Two strictly correlated electrons in a row of two model atoms

On a continuous line, the density ρ is a sum of normalized peaks, with weights 0.5 for exp(−3|x|) and 1.5 for exp(−2|x − 6|). Pairs at distance d repel with w = 1/d. V is the least mean repulsion of any plan, a joint distribution of the two positions with density ρ.

Bounds on the repulsion are rounded outwards (lower ones down, upper ones up). Gaps come from the printed numbers.

Let N(x) be the mean number to the left of x. For falling, convex w, Seidl's plan is optimal (Colombo, De Pascale and Di Marino): draw t uniformly from (0, 1), and put the electrons where N(x) = t and t + 1. It keeps the count in every interval as steady as whole numbers allow. Here the electrons' territories meet at x = 5.80.

To bound its energy, cut t into K equal slices. Since w is convex, a pair's mean repulsion in a slice is at least w at its mean distance (Jensen), and at most the chord of w there, drawn across all distances that the positions' ranges allow (w at the least, if they are unbounded). For K = 5, with the chords from unrounded positions:
t | ranges of the positions | mean positions | repulsion ≥ | ≤
0 to 0.2 | −∞ to −0.07, 5.80 to 5.97 | −0.41, 5.89 | 0.158 | 0.171
0.2 to 0.4 | −0.07 to 0.31, 5.97 to 6.11 | 0.09, 6.04 | 0.168 | 0.169
0.4 to 0.6 | 0.31 to 4.99, 6.11 to 6.31 | 2.57, 6.21 | 0.274 | 0.519
0.6 to 0.8 | 4.99 to 5.54, 6.31 to 6.66 | 5.317, 6.468 | 0.868 | 1.001
0.8 to 1 | 5.54 to 5.80, 6.66 to ∞ | 5.68, 7.16 | 0.675 | 1.158

Averaging over the slices, with the last upper bound standing for V in gap/V:
K | V ≥ | V ≤ | gap/V | time
1 | 0.270 | no bound | – | <0.01 s
2 | 0.439 | 1.372 | 202% | <0.01 s
5 | 0.4286 | 0.6036 | 38% | 0.01 s
20 | 0.4586 | 0.4753 | 3.6% | 0.04 s
100 | 0.46083 | 0.46218 | 0.29% | 0.2 s
500 | 0.461025 | 0.461155 | 0.028% | 0.9 s

The dual certificate is the Kantorovich potential u, whose slope at x is the leftward force from the other electron when one is at x. With u(−∞) = 0, uncertified and from unrounded positions:
x | ρ | N(x) | the other | u′ | u
−1 | 0.037 | 0.012 | 5.8 | 0.022 | 0.147
−0.5 | 0.17 | 0.056 | 5.9 | 0.025 | 0.159
0 | 0.75 | 0.250 | 6.0 | 0.028 | 0.172
0.5 | 0.17 | 0.444 | 6.1 | 0.031 | 0.187
1 | 0.037 | 0.488 | 6.2 | 0.037 | 0.204
1.5 | 0.0085 | 0.497 | 6.2 | 0.045 | 0.224
2 | 0.0024 | 0.500 | 6.2 | 0.057 | 0.249
2.5 | 0.0018 | 0.501 | 6.2 | 0.073 | 0.281
3 | 0.0038 | 0.502 | 6.2 | 0.097 | 0.324
3.5 | 0.010 | 0.505 | 6.2 | 0.136 | 0.381
4 | 0.027 | 0.514 | 6.2 | 0.204 | 0.465
4.5 | 0.075 | 0.537 | 6.2 | 0.330 | 0.594
5 | 0.20 | 0.602 | 6.3 | 0.577 | 0.815
5.5 | 0.55 | 0.776 | 6.6 | 0.820 | 1.181
6 | 1.5 | 1.250 | 0.0 | −0.028 | 1.354
6.5 | 0.55 | 1.724 | 5.4 | −0.820 | 1.170
7 | 0.20 | 1.898 | 5.7 | −0.577 | 0.803
7.5 | 0.075 | 1.963 | 5.8 | −0.330 | 0.583
8 | 0.027 | 1.986 | 5.8 | −0.204 | 0.453

Moving the peaks, with their shapes fixed (K = 200):
centres | V ≥ | V ≤
0, 3 | 0.54684 | 0.54732
0, 4.5 | 0.48924 | 0.48969
0, 9 | 0.43295 | 0.43349
0, 12 | 0.41900 | 0.41957